Temple–Kato bounds from the top down for a hindered plane rotor

(a) A plane rotor has H = −d²/dθ² + V with V = −(1/5) cos θ − cos 3θ, on 2π-periodic functions and in units of its rotational constant. E₀ < E₁ < … are its levels among states odd in θ. Starting from a crude lower bound on E₂, enclose E₁ and then E₀.
(b) As in (a), with V = −cos θ − cos 3θ.
(c) As in (a), with V = −2 cos θ − cos 3θ.

Bounds are rounded outwards (lower ones down, upper ones up), and energy variances are rounded up. Gaps and percentages come from the rounded numbers as printed.

(a) Writing ψ = f(θ) sin θ turns H into −∇² + V on f, where ∇²f = f″ + 2f′ cot θ, with weight sin²θ, and V gains the constant 1. With c = cos θ ∈ [−1, 1] and the constant 1 included, V = −4c³ + 14c/5 + 1.

Without V, level n is n(n + 2). Since
  V + 1/5 = −4c³ + 14c/5 + 6/5 = (1 − c)[4(c + 1/2)² + 1/5] ≥ 0
min–max gives E₂ ≥ 8 − 1/5 = 39/5.

Write η for a state's mean energy and σ² for its variance. For χ = c, (H − 4)χ = 14c²/5 − 4c⁴. Averaging over the normalized measure, ⟨cⁿ⁺²⟩/⟨cⁿ⟩ = (n + 1)/(n + 4) and odd moments vanish, so ⟨c²⟩ = 1/4, ⟨c⁴⟩ = 1/8, ⟨c⁶⟩ = 5/64 and ⟨c⁸⟩ = 7/128. Then
  ‖χ‖² = ⟨c²⟩ = 1/4
  (χ, (H − 4)χ) = ⟨−4c⁵ + 14c³/5⟩ = 0
  ‖(H − 4)χ‖² = ⟨16c⁸ − 112c⁶/5 + 196c⁴/25⟩ = 7/8 − 7/4 + 49/50 = 21/200
so η₁ = 4 and σ₁² = (21/200)/(1/4) = 21/50. As (H − E₁)(H − 39/5) ≥ 0, E₁ ≥ 4 − (21/50)/(39/5 − 4) = 739/190 > 3.889.

Now E₁ ≥ 19/5 serves in Temple's inequality for the lowest level. For f = 1 − c/2, (H − 1)f = 2c⁴ − 4c³ − 7c²/5 + 13c/10. With the same moments,
  ‖f‖² = ⟨c²/4 − c + 1⟩ = 1/16 + 1 = 17/16
  (f, (H − 1)f) = ⟨−c⁵ + 4c⁴ − 33c³/10 − 41c²/20 + 13c/10⟩ = 1/2 − 41/80 = −1/80
  ‖(H − 1)f‖² = ⟨4c⁸ − 16c⁷ + 52c⁶/5 + 82c⁵/5 − 211c⁴/25 − 91c³/25 + 169c²/100⟩ = 7/32 + 13/16 − 211/200 + 169/400 = 319/800
so η = 1 + (−1/80)/(17/16) = 84/85 and σ² = (319/800)/(17/16) − (1/85)² < 0.376. Thus E₀ ≥ 84/85 − 0.376/(19/5 − 84/85) > 0.854.

Since E₀ ≤ 84/85, also (H − 84/85)(H − E₁) ≥ 0, and χ gives Kato's E₁ ≤ 4 + (21/50)/(4 − 84/85) = 10597/2560 < 4.140.

So 0.854 ≤ E₀ ≤ 0.989, a gap of 6.3% of the height above the bottom of the well (2.13). Numerically (uncertified) E₀ ≈ 0.9311. On the same scale the lower bound misses it by 3.6%, and the upper by 2.7%. The interval 3.889 ≤ E₁ ≤ 4.140, around the numerical 4.0383, is 8.1% of the numerical spacing. Note that η₁ ≈ 4.0000 lies below E₁, so it is no upper bound.

(b) With c = cos θ ∈ [−1, 1] and the constant 1 included, V = −4c³ + 2c + 1.

Without V, level n is n(n + 2). Since
  V + 1 = −4c³ + 2c + 2 = (1 − c)[4(c + 1/2)² + 1] ≥ 0
min–max gives E₂ ≥ 8 − 1 = 7.

For χ = c + c²/4, (H − 4)χ = −c⁵ − 4c⁴ + c³/2 + 13c²/4 − 1/2. Averaging over the normalized measure, ⟨cⁿ⁺²⟩/⟨cⁿ⟩ = (n + 1)/(n + 4) and odd moments vanish, so ⟨c²⟩ = 1/4, ⟨c⁴⟩ = 1/8, ⟨c⁶⟩ = 5/64, ⟨c⁸⟩ = 7/128 and ⟨c¹⁰⟩ = 21/512. Then
  ‖χ‖² = ⟨c⁴/16 + c³/2 + c²⟩ = 1/128 + 1/4 = 33/128
  (χ, (H − 4)χ) = ⟨−c⁷/4 − 2c⁶ − 31c⁵/8 + 21c⁴/16 + 13c³/4 − c²/8 − c/2⟩ = −5/32 + 21/128 − 1/32 = −3/128
  ‖(H − 4)χ‖² = ⟨c¹⁰ + 8c⁹ + 15c⁸ − 21c⁷/2 − 103c⁶/4 + 17c⁵/4 + 233c⁴/16 − c³/2 − 13c²/4 + 1/4⟩ = 21/512 + 105/128 − 515/256 + 233/128 − 13/16 + 1/4 = 55/512
so η₁ = 4 + (−3/128)/(33/128) = 43/11 and σ₁² = (55/512)/(33/128) − (1/11)² = 593/1452. As (H − E₁)(H − 7) ≥ 0, E₁ ≥ 43/11 − (593/1452)/(7 − 43/11) = 1541/408 > 3.776.

Now E₁ ≥ 11/3 serves in Temple's inequality for the lowest level. For f = 1, (H − 1)f = 2c − 4c³. With the same moments,
  (f, (H − 1)f) = ⟨−4c³ + 2c⟩ = 0
  ‖(H − 1)f‖² = ⟨16c⁶ − 16c⁴ + 4c²⟩ = 5/4 − 2 + 1 = 1/4
so η = 1 and σ² = 1/4. Thus E₀ ≥ 1 − (1/4)/(11/3 − 1) = 29/32 > 0.906.

Since E₀ ≤ 1, also (H − 1)(H − E₁) ≥ 0, and χ gives Kato's E₁ ≤ 43/11 + (593/1452)/(43/11 − 1) = 1555/384 < 4.050.

So 0.906 ≤ E₀ ≤ 1.000, a gap of 3.2% of the height above the bottom of the well (2.98). Numerically (uncertified) E₀ ≈ 0.9833. On the same scale the lower bound misses it by 2.6%, and the upper by 0.56%. The interval 3.776 ≤ E₁ ≤ 4.050, around the numerical 3.9383, is 9.3% of the numerical spacing. Note that η₁ ≈ 3.9091 lies below E₁, so it is no upper bound.

(c) With c = cos θ ∈ [−1, 1] and the constant 1 included, V = −4c³ + c + 1.

Without V, level n is n(n + 2). Since
  V + 2 = −4c³ + c + 3 = (1 − c)[4(c + 1/2)² + 2] ≥ 0
min–max gives E₂ ≥ 8 − 2 = 6.

For χ = −1/4 + c + c²/2, (H − 4)χ = −2c⁵ − 4c⁴ + 3c³/2 + 7c²/2 − c/4 − 1/4. Averaging over the normalized measure, ⟨cⁿ⁺²⟩/⟨cⁿ⟩ = (n + 1)/(n + 4) and odd moments vanish, so ⟨c²⟩ = 1/4, ⟨c⁴⟩ = 1/8, ⟨c⁶⟩ = 5/64, ⟨c⁸⟩ = 7/128 and ⟨c¹⁰⟩ = 21/512. Then
  ‖χ‖² = ⟨c⁴/4 + c³ + 3c²/4 − c/2 + 1/16⟩ = 1/32 + 3/16 + 1/16 = 9/32
  (χ, (H − 4)χ) = ⟨−c⁷ − 4c⁶ − 11c⁵/4 + 17c⁴/4 + 3c³ − 5c²/4 − 3c/16 + 1/16⟩ = −5/16 + 17/32 − 5/16 + 1/16 = −1/32
  ‖(H − 4)χ‖² = ⟨4c¹⁰ + 16c⁹ + 10c⁸ − 26c⁷ − 99c⁶/4 + 27c⁵/2 + 27c⁴/2 − 5c³/2 − 27c²/16 + c/8 + 1/16⟩ = 21/128 + 35/64 − 495/256 + 27/16 − 27/64 + 1/16 = 27/256
so η₁ = 4 + (−1/32)/(9/32) = 35/9 and σ₁² = (27/256)/(9/32) − (1/9)² = 235/648. As (H − E₁)(H − 6) ≥ 0, E₁ ≥ 35/9 − (235/648)/(6 − 35/9) = 565/152 > 3.717.

Now E₁ ≥ 11/3 serves in Temple's inequality for the lowest level. For f = 1 + c/2, (H − 1)f = −2c⁴ − 4c³ + c²/2 + 5c/2. With the same moments,
  ‖f‖² = ⟨c²/4 + c + 1⟩ = 1/16 + 1 = 17/16
  (f, (H − 1)f) = ⟨−c⁵ − 4c⁴ − 15c³/4 + 7c²/4 + 5c/2⟩ = −1/2 + 7/16 = −1/16
  ‖(H − 1)f‖² = ⟨4c⁸ + 16c⁷ + 14c⁶ − 14c⁵ − 79c⁴/4 + 5c³/2 + 25c²/4⟩ = 7/32 + 35/32 − 79/32 + 25/16 = 13/32
so η = 1 + (−1/16)/(17/16) = 16/17 and σ² = (13/32)/(17/16) − (1/17)² = 219/578. Thus E₀ ≥ 16/17 − (219/578)/(11/3 − 16/17) = 223/278 > 0.802.

Since E₀ ≤ 16/17, also (H − 16/17)(H − E₁) ≥ 0, and χ gives Kato's E₁ ≤ 35/9 + (235/648)/(35/9 − 16/17) = 14475/3608 < 4.012.

So 0.802 ≤ E₀ ≤ 0.942, a gap of 3.6% of the height above the bottom of the well (3.90). Numerically (uncertified) E₀ ≈ 0.8974. On the same scale the lower bound misses it by 2.4%, and the upper by 1.1%. The interval 3.717 ≤ E₁ ≤ 4.012, around the numerical 3.8779, is 9.9% of the numerical spacing.